Bottom of the lowest band, from local energies, in a rectangular lattice with plane group pg

A particle in the infinite continuum has H = −∇² + V, where

V = −0.6 C₁ − 0.6 C₂ − 0.5 C₃
C₁ = cos x
C₂ = sin x cos y
C₃ = sin 2y

The coordinates are the phases bᵢ·r of the cell's reciprocal basis, so ∇² = ∂x² + 0.5∂y², with energies in units of ħ²b₁²/2m. Reciprocal vectors G = (h, j) have integer entries, and |G|² = h² + 0.5j². Bound the least energy E₀, which is measured from V's mean.

Bounds are rounded outwards (lower ones down, upper ones up). Percentages come from the printed numbers.

Term by term V ≥ −(0.6×1 + 0.6×1 + 0.5×1) = −1.7, and subdividing the cell proves V ≥ v = −1.25. To improve on E₀ ≥ −1.25, write H = (∇ + ∇S)†·(∇ + ∇S) + ε, with S real and periodic. Here ε = V + ∇²S − |∇S|² is the local energy of exp(−S). The first term is nonnegative and annihilates exp(−S), so min ε ≤ E₀ ≤ max ε (Barta).

Build S from C₁, C₂ and C₃. Each symmetrized wave C below has −∇²C = tC, so its coefficient in ∇Cᵢ·∇Cⱼ is that in CᵢCⱼ times (tᵢ + tⱼ − t)/2.

wave | t | size at most
C₁ | 1 | 1
C₂ | 1.5 | 1
C₃ | 2 | 1
C₄ = sin x sin y | 1.5 | 1
C₅ = cos 2y | 2 | 1
C₆ = cos x sin 2y | 3 | 1
C₇ = cos 2x | 4 | 1
C₈ = sin 2x cos y | 4.5 | 1
C₉ = sin x sin 3y | 5.5 | 1
C₁₀ = cos 2x cos 2y | 6 | 1
C₁₁ = cos 4y | 8 | 1

C₁² = 1/2 + (1/2) C₇, so |∇C₁|² = 1/2 − (1/2) C₇
C₁C₂ = (1/2) C₈, so ∇C₁·∇C₂ = −(1/2) C₈
C₁C₃ = C₆, so ∇C₁·∇C₃ = 0
C₂² = 1/4 + (1/4) C₅ − (1/4) C₇ − (1/4) C₁₀, so |∇C₂|² = 3/8 + (1/8) C₅ + (1/8) C₇ + (3/8) C₁₀
C₂C₃ = (1/2) C₄ + (1/2) C₉, so ∇C₂·∇C₃ = (1/2) C₄ − (1/2) C₉
C₃² = 1/2 − (1/2) C₁₁, so |∇C₃|² = 1 + C₁₁

For S = s₁C₁ + s₂C₂ + s₃C₃, ε has mean −0.5 s₁² − 0.375 s₂² − s₃², and its terms include C₁ times −0.6 − s₁, C₂ times −0.6 − 1.5 s₂ and C₃ times −0.5 − 2 s₃.

The coefficients −0.6, −0.4 and −0.25 would make ∇²S cancel V. Tuned for a term-by-term estimate, S = −0.3 C₁ − 0.4 C₂ − 0.25 C₃ gives
ε = −0.1675 − 0.3 C₁ − 0.1 C₄ − 0.02 C₅ + 0.025 C₇ + 0.12 C₈ + 0.1 C₉ − 0.06 C₁₀ − 0.0625 C₁₁.
The waves add up to at most 0.7875 in size, so E₀ ≥ −0.955.

Tuned for the true minimum, S = −0.35 C₁ − 0.25 C₂ − 0.21 C₃ gives
ε = −0.1287875 − 0.25 C₁ − 0.225 C₂ − 0.08 C₃ − 0.0525 C₄ − 0.0078125 C₅ + 0.0534375 C₇ + 0.0875 C₈ + 0.0525 C₉ − 0.0234375 C₁₀ − 0.0441 C₁₁.
At (π/2, 0), ε ≈ −0.436, and subdivision proves −0.453 ≤ ε ≤ 0.39 everywhere.

Since min ε is concave in S, it can be maximized numerically, and then proved by subdivision. The listed waves join S in order of their terms' sizes in the last ε above. The shortfall is measured from the upper end of −0.2694 ≤ E₀ ≤ −0.2693, which Ritz's method and a Schur complement give in 451 fully symmetric functions (the ground state is positive, so it has that symmetry).

waves in S | rounded coefficients of C₁, C₂, C₃ | E₀ ≥ | relative shortfall | time
C₁, C₂ and C₃ | −0.35, −0.25, −0.21 | −0.453 | 68% | 52 ms
+ C₇, C₈ | −0.46, −0.28, −0.20 | −0.406 | 51% | 49 ms
+ C₄, C₉, C₁₁ | −0.47, −0.34, −0.24 | −0.323 | 20% | 45 ms
+ C₅, C₆, C₁₀ | −0.48, −0.35, −0.23 | −0.311 | 15% | 70 ms
+ 11 more from the previous row's ε | −0.51, −0.37, −0.24 | −0.290 | 7.7% | 0.1 s
+ 22 more from the previous row's ε | −0.52, −0.39, −0.24 | −0.280 | 4.0% | 0.6 s

The dual of the first row minimizes the energy over densities subject only to the uncertainty relation ⟨−∇²⟩ ≥ (1/4) ⟨C₁⟩²/⟨1/2 − (1/2) C₇⟩ and those for other mixtures of C₁, C₂ and C₃. These means are uncertified:

mean of | relaxed density | ground state
C₁ | 0.48 | 0.45
C₂ | 0.26 | 0.17
C₃ | 0.49 | 0.24
−∇² | 0.24 | 0.22

Second-order perturbation theory gives −0.6²×(1/2)/1 − 0.6²×(1/4)/1.5 − 0.5²×(1/2)/2 ≈ −0.3025, which is provably too low, by about 12% of |E₀|.